The dipole moment μ_z of 4-borylaniline from density matrices under an energy cap

4-Borylaniline, C₆H₈BN, is the planar ring C(NH₂)–CH–CH–C(BH₂)–CH–CH, numbered 1 to 6 in that order, with N7 on C1 and B8 on C4. The ring atoms lie on a circle in the yz plane, with z pointing from its centre to C1 and numbers increasing from +z towards +y, and outside bonds are radial (120° angles within substituents). Its bonds, and their symmetric copies, are C1–C2 = 1.42, C2–C3 = 1.39, C3–C4 = 1.42, C1–N7 = 1.37, C4–B8 = 1.53, N–H = 1.01, C–H = 1.09 and B–H = 1.19 Å. Ĥ is the Coulomb Hamiltonian of 8 π electrons (48 more are frozen) in 8 orbitals: π₁² π₂² π₃² π₄² of Hartree–Fock (RHF) in cc-pVDZ, and the 4 virtual π combinations closest to the STO-3G space. Its rounded integrals define a finite-basis problem, not the continuum one. Energies are in mEh, with totals counted from E(RHF) = −311.017 Eh. The Fock levels are π₁ −538 (36% on N7), π₂ −445 (36% on N7), π₃ −341 (27% each on C2 and C6), π₄ −290 (29% on C4), π₅ 173 (45% on B8), π₆ 246 (27% each on C3 and C5), π₇ 329 (38% on B8) and π₈ 485 (24% on C4). Percentages are uncertified weights of orbitals on atoms and, below, of vectors in excitations i → a of the RHF determinant (only the largest are listed).

ψ is the lowest of 924 ¹A₁ states (in C₂v), and A is the dipole moment μ_z, Σqz over all charges q, about the centre of nuclear charge (in D). Operators are projected on these states. Enclose ⟨A⟩ in ψ by semidefinite programs over the 616 elements of the one- and two-electron density matrices, given the electron number N, the spin S and an upper bound U on the energy. Bounds are rounded outwards. Widths are taken from the printed bounds; other table entries, intermediate steps and diagnostics use unrounded values.

The one-electron matrix of A has the rounded eigenvalues −13, −6.3, −3 (×2), 3.7, 3.8, 7.1, 14.5, and the frozen electrons add 23.1. Filling the unrounded ones from either end with 4 pairs gives A₋ = −28 ≤ A ≤ A₊ = 82. Shell by shell, RHF gives 23.149 (frozen electrons) − 2×6.647 (π₁) − 2×2.052 (π₂) − 2×0.001 (π₃) − 2×0.858 (π₄) ≈ 4.0. Every state has ⟨O†O⟩ ≥ 0 for O ~ aa (D), a†a† (Q) and a†a (G), and ⟨O†O + OO†⟩ ≥ 0 for aaa (T1). For O ~ a†a that keep its spin and spatial symmetry, the eigenstate ψ also obeys 16 Brillouin equations ⟨[Ĥ, O]⟩ = 0 (B) and, being the lowest, stability, ⟨[O†, [Ĥ, O]]⟩ ≥ 0 (St). So ⟨A⟩ lies between the extremes of A over all density matrices that pass these tests and have ⟨Ĥ⟩ ≤ U; no gap is needed. With U = −60.87, from full CI, verified dual solutions give these intervals, whose widths are in units of 0.145, the distance from RHF's 4.035 to the uncertified true 3.890:
conditions | largest block | seconds | energy ≥ | ⟨A⟩ | width
D and occupations ≤ 2 | 24 | 0.32 | −2041 | [−23, 54] | 530
DQ | 24 | 0.44 | −575 | [−4, 34] | 260
DQG | 40 | 0.72 | −73 | [1.2, 7.5] | 43
DQG + B | 40 | 0.74 | −73 | [2.7, 6.0] | 23
DQG + T1 | 94 | 2.2 | −64.1 | [2.5, 5.7] | 22
DQG + T1 + B | 94 | 2.1 | −64.1 | [3.3, 4.8] | 10

B removes 48% of the DQG width. It cannot raise the energy bound, since the relaxed set is closed under orbital rotations. T1 takes the distance from that bound to U from 12.13 to 3.23, for which a square-root law predicts a width of 6.3×√(3.23/12.13) ≈ 3; it is 3.2. Keeping occupations between 0 and 2, DQG + B gives [2.4, 7.4] without D, [2.5, 7.0] without Q and [−3, 34] without G.

On states of this N and S, with the squares O†O sorted by O's spin, the DQG certificates read, with rounded multipliers, A − 1.2 ⪰ 0.110(U − Ĥ) + squares, whose mean in ψ includes 40% from singlet G, 30% from triplet G and 14% from singlet D; and 7.5 − A ⪰ 0.152(U − Ĥ) + squares, whose mean in ψ includes 37% from singlet G, 28% from triplet G and 13% from singlet D. DQG's extreme one-electron density matrices (uncertified) differ most in:
element | of A | at the minimum | in ψ | at the maximum
π₄–π₅ | 4.9 | −0.225 | −0.029 | 0.205
π₃–π₆ | 3.3 | −0.050 | 0.032 | 0.084
π₂–π₇ | 0.8 | −0.042 | 0.006 | 0.046
π₁–π₅ | 0.3 | −0.017 | 0.006 | 0.048
The minimum has |⟨[Ĥ, O]⟩| = 140 for the rotation of π₄ into π₅, and a violated doublet T1 condition, led by a(π₃) a(π₃) a(π₆). The maximum has |⟨[Ĥ, O]⟩| = 140 for the rotation of π₄ into π₅, and a violated doublet T1 condition, led by a(π₃) a(π₃) a(π₆).

Looser caps give these intervals, beside the extremes over genuine states under the same cap:
cap U | all ¹A₁ states (uncertified) | DQG | DQG + B | DQG + B + St
none | – | [−28, 82] | [−25, 81] | [−9, 47]
0 (RHF) | [−2, 12] | [−3, 14] | [1.0, 10.0] | [1.0, 10.0]
−57.3 (CISD) | [2.3, 5.6] | [0.8, 8.0] | [2.5, 6.3] | [2.5, 6.3]
−60.87 (full CI) | [3.843, 3.936] | [1.2, 7.5] | [2.7, 6.0] | [2.7, 6.0]

Under the RHF cap, DQG + B gives a narrower interval than perfect knowledge of which density matrices belong to states would. With no cap, B and St leave 51% of DQG's interval, and B alone 96%. Every interval contains the RHF value, 4.04, so the direction of the correlation shift is not decided. ⟨A⟩ is positive, as DQG is the first to prove.